Nine impenetrable particles of unequal masses

Point particles of masses 1, 1, 6, 3, 2, 2, 4, 2 and 2 keep that order in a hard box of length 1. H = −Σ(1/mᵢ)∂ᵢ², and ψ vanishes at every contact, so this is a billiard in a 9-simplex. Bound its ground energy E, in units of π².

Bounds are rounded outwards (lower ones down, upper ones up). Percentages come from the printed bounds.

Equal masses m are free fermions with E = 285/m, and adding mass lowers E, so 95/2 ≤ E ≤ 285.

Let s₀, …, s₉ be the gaps. Their product φ is positive, and its local energy Hφ/φ, whose minimum is a lower bound (Barta), is 2/(s₀s₁) + 2/(s₁s₂) + 1/(3s₂s₃) + 2/(3s₃s₄) + 1/(s₄s₅) + 1/(s₅s₆) + 1/(2s₆s₇) + 1/(s₇s₈) + 1/(s₈s₉). Apply AM–GM with the weights (8, 7, 2, 5, 5, 5, 3, 5, 6)/46. The resulting monomial is least at s = (8, 15, 9, 7, 10, 10, 8, 8, 11, 6)/92, so π²E ≥ 8×46³/(6⁶·7¹⁴·8³²·9⁹·10³⁵·11¹¹·12¹¹·15²⁰)^(1/46), or E ≥ 87.92.

Dropping the kinetic energy of every (k + 1)-th particle turns it into a wall that may stand anywhere. A block between walls costs e/length², and by Hölder the blocks together cost at least (Σ∛e)³. Unequal blocks are triangles and tetrahedra, certified by finite elements. Their e and all cube roots are rounded down.

k | frozen particles | blocks' masses and e | cost
1 | 1, 3, 5, 7, 9 | (1) 1; (3) 1/3; (2) 1/2; (2) 1/2 | (1 + 0.693 + 0.793 + 0.793)³ ≥ 35.25
1 | 2, 4, 6, 8 | (1) 1; (6) 1/6; (2) 1/2; (4) 1/4; (2) 1/2 | (1 + 0.550 + 0.793 + 0.629 + 0.793)³ ≥ 53.36
2 | 1, 4, 7 | (1, 6) 2.475; (2, 2) 5/2; (2, 2) 5/2 | (1.352 + 1.357 + 1.357)³ ≥ 67.22
2 | 2, 5, 8 | (1) 1; (6, 3) 1.214; (2, 4) 1.821; (2) 1/2 | (1 + 1.066 + 1.221 + 0.793)³ ≥ 67.91
2 | 3, 6, 9 | (1, 1) 5; (3, 2) 2.062; (4, 2) 1.821 | (1.709 + 1.272 + 1.221)³ ≥ 74.19
3 | 1, 5, 9 | (1, 6, 3) 6.416; (2, 4, 2) 5.861 | (1.858 + 1.802)³ ≥ 49.02
3 | 2, 6 | (1) 1; (6, 3, 2) 4.415; (4, 2, 2) 5.629 | (1 + 1.640 + 1.778)³ ≥ 86.23
3 | 3, 7 | (1, 1) 5; (3, 2, 2) 6.125; (2, 2) 5/2 | (1.709 + 1.829 + 1.357)³ ≥ 117.2
3 | 4, 8 | (1, 1, 6) 8.718; (2, 2, 4) 5.629; (2) 1/2 | (2.058 + 1.778 + 0.793)³ ≥ 99.18

Each particle moves in k of its k + 1 rows, so E ≥ 35.25 + 53.36 ≥ 88.61, E ≥ (67.22 + 67.91 + 74.19)/2 ≥ 104.6 and E ≥ (49.02 + 86.23 + 117.2 + 99.18)/3 ≥ 117.2. From above, try Πsᵃ, with a power a for each gap.

gap | adjacent Σ1/m | a | Σ(1/m)/(2a − 1) | mean s
s₀ | 1 | 3/2 | 1/2 | 4/40 = 0.100
s₁ | 1 + 1 = 2 | 2 | 2/3 | 5/40 = 0.125
s₂ | 1 + 1/6 = 7/6 | 3/2 | 7/12 | 4/40 = 0.100
s₃ | 1/6 + 1/3 = 1/2 | 5/4 | 1/3 | 3.5/40 = 0.088
s₄ | 1/3 + 1/2 = 5/6 | 3/2 | 5/12 | 4/40 = 0.100
s₅ | 1/2 + 1/2 = 1 | 3/2 | 1/2 | 4/40 = 0.100
s₆ | 1/2 + 1/4 = 3/4 | 3/2 | 3/8 | 4/40 = 0.100
s₇ | 1/4 + 1/2 = 3/4 | 3/2 | 3/8 | 4/40 = 0.100
s₈ | 1/2 + 1/2 = 1 | 3/2 | 1/2 | 4/40 = 0.100
s₉ | 1/2 | 5/4 | 1/3 | 3.5/40 = 0.088

With Σ(2a + 1) = 40 and the fourth column's sum, Dirichlet's integral gives π²E ≤ 39×38×(55/12)/4. A polynomial factor improves on it:

degree | terms | E ≤ | excess over 117.2 | time
0 | 1 | 172.1 | 47% | 8 ms
1 | 10 | 170.0 | 45% | 9 ms
2 | 55 | 157.4 | 34% | 20 ms
3 | 220 | 154.2 | 32% | 0.1 s

So 117.2 ≤ E ≤ 154.2, where the lower bound is that of k = 3. The last trial state has the mean gaps (0.104, 0.132, 0.109, 0.083, 0.098, 0.103, 0.094, 0.094, 0.102, 0.081).